One qubit and three modes with longitudinal and transverse coupling

With Pauli matrices X, Y, Z and untruncated oscillators a, b and c, in units of a's quantum,
H = a†a + b†b + 2c†c + 0.5Z(a + a†) + 0.8Z(b + b†) + 0.5X(c + c†).
Bound the ground energy E from below, by sums of squares and by constraints on the ground state's moments.

Bounds are rounded outwards (lower ones down, upper ones up). Gaps and percentages come from the printed numbers, unless stated otherwise.

H is real and commutes with Z(−1)^(c†c) and X(−1)^(a†a + b†b). A Ritz state with up to 12 quanta gives E ≤ −0.9423064, which is S ≈ 0.942 below the uncoupled level at 0. Dropping the squares A†A with A = 0.5Z + a, A†A with A = 0.8Z + b and 2A†A with A = 0.25X + c leaves −1.015, so E ≥ −1.0150, a gap of 0.077 S.

Any other squares A†A may be dropped too, if what remains acts on the qubit alone. Letting A combine a, a†, b, b†, c, c† and qubit operators of the same symmetry gives no real gain. Further terms in A, the best pair first, with the runners-up in brackets:
iYc and iYc†: −0.9487, 91% closed (in their place, the pair with iYb would reach about −0.9594 and that with iYa −0.9861).

Allowing every A that is linear in the oscillators is the same as minimizing ⟨H⟩ over moments of degree 2 with all ⟨A†A⟩ ≥ 0, and gives −0.9487. An eigenstate also has ⟨[H, O]⟩ = 0, which that optimum violates. For example, with shares from unrounded bounds:
[H, Zb] = −0.8 − Zb − i(Ybc + Yc†b) has the mean 0.031. Imposed alone, it closes 11% of what is left.
[H, Za] = −0.5 − Za − i(Yac + Yc†a) has the mean 0.020. Imposed alone, it closes 4.2% of what is left.
[H, Xc] = −0.5 − 2Xc + i(Yac + Ya†c) + 1.6i(Ybc + Yb†c) has the mean 0.0098. Imposed alone, it closes under 1% of what is left.
A ground state has ⟨O†[H, O]⟩ ≥ 0 as well, since O cannot lower its energy. The cases that limit the fourth moments are
O = a²: ⟨Za†²a + 2a†²a²⟩ ≤ 0.
O = ab: ⟨0.8Za†b†a + 0.5Za†b†b + 2a†b†ab⟩ ≤ 0.
O = ac: ⟨0.5(Xa†c†a + Za†c†c) + 3a†c†ac⟩ ≤ 0.
O = b²: ⟨1.6Zb†²b + 2b†²b²⟩ ≤ 0.
O = bc: ⟨0.5Xb†c†b + 0.8Zb†c†c + 3b†c†bc⟩ ≤ 0.
O = c²: ⟨Xc†²c + 4c†²c²⟩ ≤ 0.

In the table O runs over the products whose commutator fits the degree, and ⟨Oᵢ†[H, Oⱼ]⟩ is a positive matrix.
constraints | moments | lower bound | gap/S | time
degree 2: squares | 15 | −0.9487 | 0.0068 | 8 ms
and [H, O] | 15 | −0.9473 | 0.0053 | 9 ms
and O†[H, O] | 15 | −0.9473 | 0.0053 | 20 ms
degree 4: squares alone | 109 | −0.9487 | 0.0068 | 50 ms
and O†[H, O] for O = a², ab, ac, b², bc, c² | 109 | −0.94278 | 5.0e-4 | 40 ms
and [H, O] | 109 | −0.94247 | 1.7e-4 | 50 ms
and O†[H, O] | 109 | −0.9423114 | 5.3e-6 | 70 ms
Squares of degree 4 alone gain nothing, as their quartic terms cannot cancel. The solver's residuals are bounded with the ground state's ‖aᵏψ‖ ≤ 0.5ᵏ, ‖bᵏψ‖ ≤ 0.8ᵏ and ‖cᵏψ‖ ≤ 0.25ᵏ, which follow from taking those powers for O. Maximizing ⟨H⟩ under the last row's constraints gives E ≤ −0.942277 with no trial state.

With ⟨H⟩ held below the Ritz bound, the sixth row encloses these moments of the equal mixture of ground states:
moment | first row's optimum (uncertified) | proved
⟨Za⟩ | −0.482 | [−0.481, −0.479]
⟨Zb⟩ | −0.771 | [−0.770, −0.767]
⟨Xc⟩ | −0.120 | [−0.1076, −0.1066]
⟨a²⟩ | 0.241 | [0.2399, 0.2405]
⟨a†a⟩ | 0.238 | [0.237, 0.239]
⟨b†b⟩ | 0.609 | [0.608, 0.612]
⟨c†c⟩ | 0.020 | [0.0132, 0.0138]